Rydberg blockade on a king's graph with vacancies (10 atoms), at detuning Δ = −1

10 atoms sit on a square grid of spacing 1 (dots are empty):
  .  1  .  2
  3  4  5  6
  7  8  9 10
A radius of 1.6 blockades 21 pairs: 1–3, 1–4, 1–5, 2–5, 2–6, 3–4, 3–7, 3–8, 4–5, 4–7, 4–8, 4–9, 5–6, 5–8, 5–9, 5–10, 6–9, 6–10, 7–8, 8–9, 9–10. No such pair may be doubly excited. In units of half the Rabi frequency, H = −Σ σˣᵢ − Δk on the allowed configurations, where k counts excited atoms and Δ = −1. Bound the lowest energy E₀.

Bounds, including those on Hψ/ψ, ⟨k⟩ and the cliques' levels, are rounded outwards (lower ones down, upper ones up). Widths come from the printed bounds.

Keeping the blockade only inside the cliques {1}, {2}, {3,4,7,8}, {5,6,9,10} enlarges the space, which can only lower the energy. Each clique is then a superatom whose drive grows as √size, with lowest level −(−1 + √(1 + 4×4))/2 > −1.562 and −(−1 + √(1 + 4×1))/2 > −0.619, so E₀ ≥ −2×1.562 − 2×0.619 = −4.362.

Off-diagonal elements are ≤ 0, so E₀ ≥ min Hψ/ψ for any ψ > 0 (Barta). The N(k) configurations with k excitations leave at most F(k) atoms free to be excited. Take ψ = 0.46ᵏ. Then Hψ/ψ (last column) is lowest for an excited set that leaves the most free:
k | N | such a set | its free atoms | F | −k/0.46 + k − 0.46F ≥
0 | 1 | {} | {1…10} | 10 | −4.6
1 | 10 | {2} | {1,3,4,7,8,9,10} | 7 | −4.4
2 | 24 | {2,10} | {1,3,4,7,8} | 5 | −4.65
3 | 15 | {1,2,7} | {9,10} | 2 | −4.45
4 | 3 | {1,2,7,9} | {} | 0 | −4.7
So this ψ gives E₀ ≥ −4.70. From above, ψ = 0.4ᵏ weights the rows by N×0.16ᵏ ≈ 1, 1.60, 0.614, 0.0614, 0.00197. The unrounded weights give ⟨k⟩ ≥ 0.921, so E₀ ≤ −(−1 + 2/0.4)⟨k⟩ ≤ −3.68.

Now let ψ be any function of k. Barta gives E₀ ≥ −4.52 if every ratio r(k) = ψ(k+1)/ψ(k) has F(k)r(k) ≤ 4.52 + k − k/r(k−1). Rounding each down:
  r(0) = 4.52/10 → 0.452
  r(1) = (4.52 + 1 − 1/0.452)/7 → 0.472
  r(2) = (4.52 + 2 − 2/0.472)/5 → 0.456
  r(3) = (4.52 + 3 − 3/0.456)/2 → 0.47
and finally 4.52 + 4 − 4/0.47 ≈ 0.0094 ≥ 0. This is a tridiagonal eigenproblem with squared off-diagonals (k+1)F(k) = 10, 14, 15, 8. Rayleigh's upper bound replaces F(k) by its mean (k+1)N(k+1)/N(k), giving 10, 2²×24/10 ≈ 9.60, 3²×15/24 ≈ 5.63, 4²×3/15 ≈ 3.20.

Or each excited atom brings its own factor:
atoms | neighbours | factor | true occupation ≈
2 | 2: {5,6} | 0.59 | 0.19
1 | 1: {3,4,5} | 0.59 | 0.16
7 | 7: {3,4,8} | 0.42 | 0.13
10 | 10: {5,6,9} | 0.42 | 0.14
3 | 3: {1,4,7,8} | 0.32 | 0.07
6 | 6: {2,5,9,10} | 0.32 | 0.07
8 | 8: {3,4,5,7,9} | 0.42 | 0.08
9 | 9: {4,5,6,8,10} | 0.42 | 0.08
4 | 4: {1,3,5,7,8,9} | 0.32 | 0.04
5 | 5: {1,2,4,6,8,9,10} | 0.32 | 0.03
Of the 53 configurations, none is worse than the first of these three:
  {4,6} excited, none free: 2 − 2/0.32 ≥ −4.250
  {3,6} excited, none free: 2 − 2/0.32 ≥ −4.250
  {3,5} excited, none free: 2 − 2/0.32 ≥ −4.250
So E₀ ≥ −4.250, against −4.70 with one factor.

Barta's and Rayleigh's bounds, each optimized separately, with parameters counted after symmetry and widths relative to the 3.7806 that driving provably gains:
  ψ(k), from the two tridiagonal eigenvalues (4 parameters): [−4.5176, −3.7002], 22%
  a factor per excited atom (10 parameters): [−4.1573, −3.7745], 10%
  × a function of k (13 parameters): [−3.9141, −3.7776], 3.6%
  × a factor per free atom (20 parameters): [−3.7945, −3.7805], 0.37%
  × pair factors at distance 2 in the blockade graph (33 parameters): [−3.7858, −3.7806], 0.14%
  eigenvector (all 53 configurations): [−3.7807, −3.7806]

Elsewhere ψ(k) gives [−2.17, −2.00] at Δ = −4, [−6.17, −4.82] at Δ = 0, [−11.21, −9.51] at Δ = 2 and [−80.40, −80.15] at Δ = 20. For large Δ the ends approach −4Δ − 8/Δ and −4Δ − 3.20/Δ.